Sum-rule bounds on the π polarizability of [OCHCHCHCHCHCHO]⁻

C₆H₆O₂⁻ is the planar all-trans zigzag O–CH–CH–CH–CH–CH–CH–O, numbered 1 to 8 in that order. Its chain bonds lie in the yz plane at ±30° to +y, with the even atoms towards +z, and all its angles are 120°. Its bonds, and their symmetric copies, are O1–C2 = 1.25, C2–C3 = 1.43, C3–C4 = 1.41, C4–C5 = 1.41 and C–H = 1.09 Å. Ĥ is the Coulomb Hamiltonian of 9 π electrons (50 more are frozen) in 8 orbitals: π₁² π₂² π₃² π₄² π₅¹ of Hartree–Fock (ROHF) in cc-pVDZ, and the 3 virtual π combinations closest to the STO-3G space. Its rounded integrals define a finite-basis problem, not the continuum one. Energies are in Eh, with totals counted from E(ROHF) = −380.407 Eh. The spin-averaged Fock levels are π₁ −0.363 (21% each on O1 and O8), π₂ −0.355 (26% each on O1 and O8), π₃ −0.275 (26% each on C4 and C5), π₄ −0.160 (29% each on C3 and C6), π₅ 0.077 (19% each on C3 and C6), π₆ 0.379 (22% each on C2 and C7), π₇ 0.491 (26% each on C2 and C7) and π₈ 0.564 (22% each on C4 and C5). Percentages are uncertified weights of orbitals on atoms and, below, of vectors in excitations i → a of the ROHF determinant (only the largest are listed).

ψ is the lowest of 1176 ²Au states (in C₂h). An excited state n, at ω above it, has strength s = |⟨n|Y|ψ⟩|², where Y sums the electrons' coordinates. Bound α_yy = 2Σs/ω, and likewise α_zz, in atomic units, from the sums m_k = Σsωᵏ, which are expectation values in ψ, and a sharp floor under ω. Bounds are rounded outwards. Widths are taken from the printed bounds; other table entries, intermediate steps and diagnostics use unrounded values.

Y takes ψ into 1176 excited ²Bg states, as 41% π₄ → π₅ and 36% π₅ → π₆. The lowest (82% π₄ → π₅) has ω ≥ Δ = 0.111. Both ψ and Δ come from an untimed diagonalization, and are then verified. The sums are m₀ = 19.9984, m₁ = 3.47688, m₂ = 0.761849 and m₃ = 0.245435. Putting every ω at Δ gives Unsöld's α_yy ≤ 2m₀/Δ = 39.997/0.111 ≈ 361. The mean is a₁ = m₁/m₀ = 0.17386, so by convexity α_yy ≥ 39.997/0.17386 ≈ 230. With the variance b₁² = m₂/m₀ − a₁² ≈ 0.007869, the worst case is a 2×2 matrix with elements a₁, b₁ and a* that has one level at Δ. That needs a* = 0.111 + 0.007869/(0.17386 − 0.111) ≈ 0.2362, so α_yy ≤ 39.997/(0.17386 − 0.007869/0.2362) ≈ 285. From m₃ the true element is a₂ ≈ 0.5441, and 39.997/(0.17386 − 0.007869/0.5441) ≈ 250 is a lower bound again. In general the sums through m_2k fix k Lanczos steps, and α_yy = 2m₀/(a₁ − b₁²/(a₂ − b₂²/…)). As the derivatives of 1/ω alternate in sign, this is too low when cut off after a_k (Gauss), and too high when closed by the a* that puts a pole at Δ (Radau):
k | a_k | b_k | a* | α_yy ≥ | ≤ | width/middle
1 | 0.1739 | 0.08871 | 0.2362 | 230 | 285 | 21%
2 | 0.5441 | 0.2818 | 0.3690 | 250 | 267 | 6.6%
3 | 0.8207 | 0.4076 | 0.4788 | 255.9 | 261.5 | 2.2%
4 | 0.8057 | 0.5073 | 0.8980 | 258.2 | 260.7 | 0.96%
5 | 1.292 | 0.6605 | 1.220 | 259.50 | 260.48 | 0.38%
6 | 1.831 | 0.8491 | 1.290 | 260.02 | 260.41 | 0.15%
7 | 2.174 | 1.044 | 1.343 | 260.19 | 260.38 | 0.073%
8 | 2.184 | 1.080 | 1.497 | 260.276 | 260.360 | 0.032%
9 | 2.391 | 0.9991 | 1.229 | 260.313 | 260.351 | 0.015%

The 9 steps take 13 ms. At k = 2, Gauss puts the rounded strengths 19.02 at 0.154 and 0.98 at 0.564, and Radau 9.52 at 0.111, 10.18 at 0.216 and 0.30 at 0.760. The uncertified spectrum's main lines are 6.09 at 0.112 (82% π₄ → π₅), 12.1 at 0.172 (74% π₅ → π₆) and 0.563 at 0.239 (47% π₂ → π₅). Radau's pole at Δ gives 64% of its bound, and the real level 42% of α_yy. The upper side has 41% of the unrounded slack. The oscillator strengths sum to 2m₁ = 6.95, against 9 active electrons.

Z takes ψ into 1176 excited ²Bg states, as 21% π₂ → π₇, 21% π₁ → π₈ and 14% π₃ → π₆. The lowest (82% π₄ → π₅) has ω ≥ Δ = 0.111. Here m₀ = 2.287, so α_zz ≤ 4.574/0.111 ≈ 41.3, and then:
k | a_k | b_k | a* | α_zz ≥ | ≤ | width/middle
1 | 0.5053 | 0.1833 | 0.1962 | 9.05 | 13.70 | 41%
2 | 0.4168 | 0.3286 | 0.6004 | 10.7 | 12.6 | 16%
3 | 0.7753 | 0.3046 | 0.6416 | 11.90 | 12.42 | 4.3%
4 | 0.9333 | 0.4572 | 0.8275 | 12.21 | 12.38 | 1.4%
5 | 1.231 | 0.6372 | 1.119 | 12.302 | 12.360 | 0.47%
6 | 1.643 | 0.5835 | 0.7606 | 12.334 | 12.354 | 0.16%

By each table's last row, the difference α_yy − α_zz lies in [247.959, 248.017], and its sign is settled at k = 1. At a frequency ν < 0.111, 2/ω becomes 1/(ω − ν) + 1/(ω + ν). At k = 9, the ν² coefficient of α_yy lies in [13610, 13655], and α_yy(ν) in:
ν | k = 1 | k = 2 | k = 9
0.033 | [238, 309] | [262, 286] | [276.23, 276.34]
0.067 | [270, 425] | [309, 376] | [346.8, 347.9]
0.1 | [343, 1324] | [432, 1032] | [738, 795]

Changing C2–C3 from 1.43 Å, with new orbitals:
C2–C3 | Δ | m₀ | a₁ | b₁ | α_yy at k = 1 | at k = 9
1.30 Å | 0.102 | 20.36 | 0.1699 | 0.0906 | [239, 306] | [280.332, 280.383]
1.60 Å | 0.120 | 19.27 | 0.1801 | 0.0952 | [213, 263] | [241.585, 241.618]
1.70 Å | 0.124 | 18.53 | 0.1858 | 0.101 | [199, 247] | [227.067, 227.095]

So α_yy falls at each step from 1.30 Å to 1.70 Å.